Band minimum with Rashba spin–orbit coupling, in a centred rectangular lattice with plane group cm

A spin-½ particle in the infinite plane has H = p² + 1.5 p₁σy − 1.5 p₂σx + V, where p₁ and p₂ are the components of −i∇ along ∇x and across it (on the side of ∇y), and

V = −0.8 C₁ − 0.8 C₂ + 0.3 C₃
C₁ = cos x cos y
C₂ = cos x sin y
C₃ = cos 2y

The coordinates are the phases bᵢ·r of the conventional cell's reciprocal basis, so ∇² = ∂x² + 1.5∂y², with energies in units of ħ²b₁²/2m. Reciprocal vectors G = (h, j) have integer entries with h + j even, and |G|² = h² + 1.5j². Bound its least energy E₁ over all Bloch vectors.

Bounds are rounded outwards (lower ones down, upper ones up), and squared distances are rounded up. Percentages come from the printed numbers.

Term by term V ≥ −(0.8×1 + 0.8×1 + 0.3×1) = −1.9, and subdividing the cell proves V ≥ v = −1.26. First bound E₀, the least energy of p² + V, whose eigenfunction is positive and so fully symmetric.

function | t = p² | mean square
f₁ = 1 | 0 | 1
f₂ = cos x cos y | 2.5 | 1/4
f₃ = cos x sin y | 2.5 | 1/4
f₄ = cos 2x | 4 | 1/2
f₅ = cos 2y | 6 | 1/2
f₆ = sin 2y | 6 | 1/2
f₇ = cos 2x cos 2y | 10 | 1/4
f₈ = cos 2x sin 2y | 10 | 1/4
f₉ = cos x cos 3y | 14.5 | 1/4

C₁f₁ = f₂
C₂f₁ = f₃
C₃f₁ = f₅
Vf₁ = −0.8 f₂ − 0.8 f₃ + 0.3 f₅
C₁f₂ = (1/4) f₁ + (1/4) f₄ + (1/4) f₅ + (1/4) f₇
C₂f₂ = (1/4) f₆ + (1/4) f₈
C₃f₂ = (1/2) f₂ + (1/2) f₉
Vf₂ = −0.2 f₁ + 0.15 f₂ − 0.2 f₄ − 0.2 f₅ − 0.2 f₆ − 0.2 f₇ − 0.2 f₈ + 0.15 f₉

Orthogonal to f₁ and f₂, p² + V ≥ t + v ≥ 2.5 − 1.26 = 1.24. So E = −0.177 is a lower bound if the Schur complement of p² + V − E on f₁ and f₂ is nonnegative. Each other function lowers that by at most the product of its couplings over t + v − E, which leaves [[a, b], [b, c]], with
a = 0.177 − 0.16/1.417 − 0.045/4.917 ≥ 0.0549
c = 0.70675 − 0.02/2.917 − 0.04/4.917 − 0.02/8.917 − 0.005625/13.417 ≥ 0.689
|b| = |−0.2 + 0.03/4.917| ≤ 0.1939
As a > 0 and ac ≥ b², E₀ ≥ −0.177. From above, f₁ + u f₂ has energy (−0.4 u + 0.6625 u²)/(1 + 0.25 u²), and u = 0.3 gives E₀ ≤ −0.059. More functions give −0.1334 ≤ E₀ ≤ −0.1333.

Without V the least energy is min [p² − 1.5 |p|] = −0.5625, so E₁ ≥ −1.823. Multiplying the minimizing spinor plane wave by that eigenfunction gives E₁ ≤ E₀ − 0.5625 ≤ −0.695. Completing squares, H = (p₁ + 0.75σy)² + (p₂ − 0.75σx)² − 1.125 + V. A gauge field, even a matrix one, can't bring the kinetic energy below that of the spinor's modulus, so this diamagnetic inequality gives E₁ ≥ E₀ − 1.125 ≥ −1.259. Or give a share s of p² to the spin terms and the rest to V, and add the two parts' least energies. These rows include the best of s = 0.1, 0.2, …, 0.9:

s | spin part ≥ | lattice part ≥ | E₁ ≥
0.5 | −1.125 | −0.255 | −1.380
0.7 | −0.804 | −0.387 | −1.191
0.9 | −0.625 | −0.699 | −1.324

V's symmetries, with the spin turned to match, and time reversal leave 1/4 of the zone, a quadrilateral with corners Γ = (0, 0), (1, 0), (1, 1/6) and (0, 5/6). Keep 82 spinor waves, and use H ≥ p² − 1.5 |p| − 1.26 on the rest, with |p| ≥ |G| − max |k|, in a Schur complement at energy 1.1, to get a lower matrix. Cut the domain into cells, and let μ be the lower matrix's least eigenvalue at k, which is at most the lowest band there. For any point c, μ − |k − c|² is concave in k, so its least value at the corners bounds the whole cell. With rounded entries, eight triangles give E₁ ≥ −0.902:

corners | μ there | c | squared distance to c | least difference
Γ, (1/2, 0), (1/2, 1/12) | −0.443, −0.750, −0.752 | (0.5, 0.05) | 0.254, 0.004, 0.002 | −0.754
Γ, (1/2, 1/12), (1/2, 1/2) | −0.443, −0.752, −0.751 | (0.5, 0.29) | 0.377, 0.065, 0.067 | −0.820
Γ, (1/2, 1/2), (0, 5/12) | −0.443, −0.751, −0.748 | (0.25, 0.45) | 0.367, 0.067, 0.065 | −0.818
(0, 5/12), (1/2, 1/2), (0, 5/6) | −0.748, −0.751, −0.831 | (0.19, 0.69) | 0.149, 0.151, 0.067 | −0.902
(1/2, 0), (1, 0), (1/2, 1/12) | −0.750, −0.800, −0.752 | (0.8, 0.03) | 0.092, 0.042, 0.095 | −0.847
(1/2, 1/12), (3/4, 1/3), (1/2, 1/2) | −0.752, −0.819, −0.751 | (0.64, 0.29) | 0.084, 0.015, 0.086 | −0.837
(1/2, 1/12), (1, 0), (1, 1/6) | −0.752, −0.800, −0.831 | (0.83, 0.14) | 0.114, 0.059, 0.030 | −0.866
(1/2, 1/12), (1, 1/6), (3/4, 1/3) | −0.752, −0.831, −0.819 | (0.82, 0.17) | 0.114, 0.033, 0.045 | −0.866

Ritz's value at about (0, 0.740), found by the bisection below, gives E₁ ≤ −0.836588. The slack is the distance to the best upper bound, as a share of E₀ − E₁ ≈ 0.703. Now bisect the worst cell repeatedly, each half keeping its parent's bound if that is better. Here the corner values and distances aren't rounded.

method | E₁ ≥ | slack | time
diamagnetic | −1.259 | 60% | –
sharing, s = 0.7 | −1.191 | 50% | –
two triangles | −1.248 | 59% | 9 ms
eight triangles | −0.899 | 8.9% | 49 ms
30 triangles | −0.8392 | 0.37% | 0.2 s
120 triangles | −0.836590 | 0.00028% | 0.8 s

So −0.836590 ≤ E₁ ≤ −0.836588. At Γ the band is at least −0.443, so the minimum isn't there. The spin terms gain between 1.25 and 1.26 times what they do without V. At other couplings:

spin–orbit terms times | E₀ − E₁ | without V | a near-best k
0.5 | [0.160, 0.161] | 0.141 | (0.39, 0)
1 | [0.703, 0.704] | 0.563 | (0, 0.74)
1.5 | [1.527, 1.528] | 1.266 | (0.81, 0)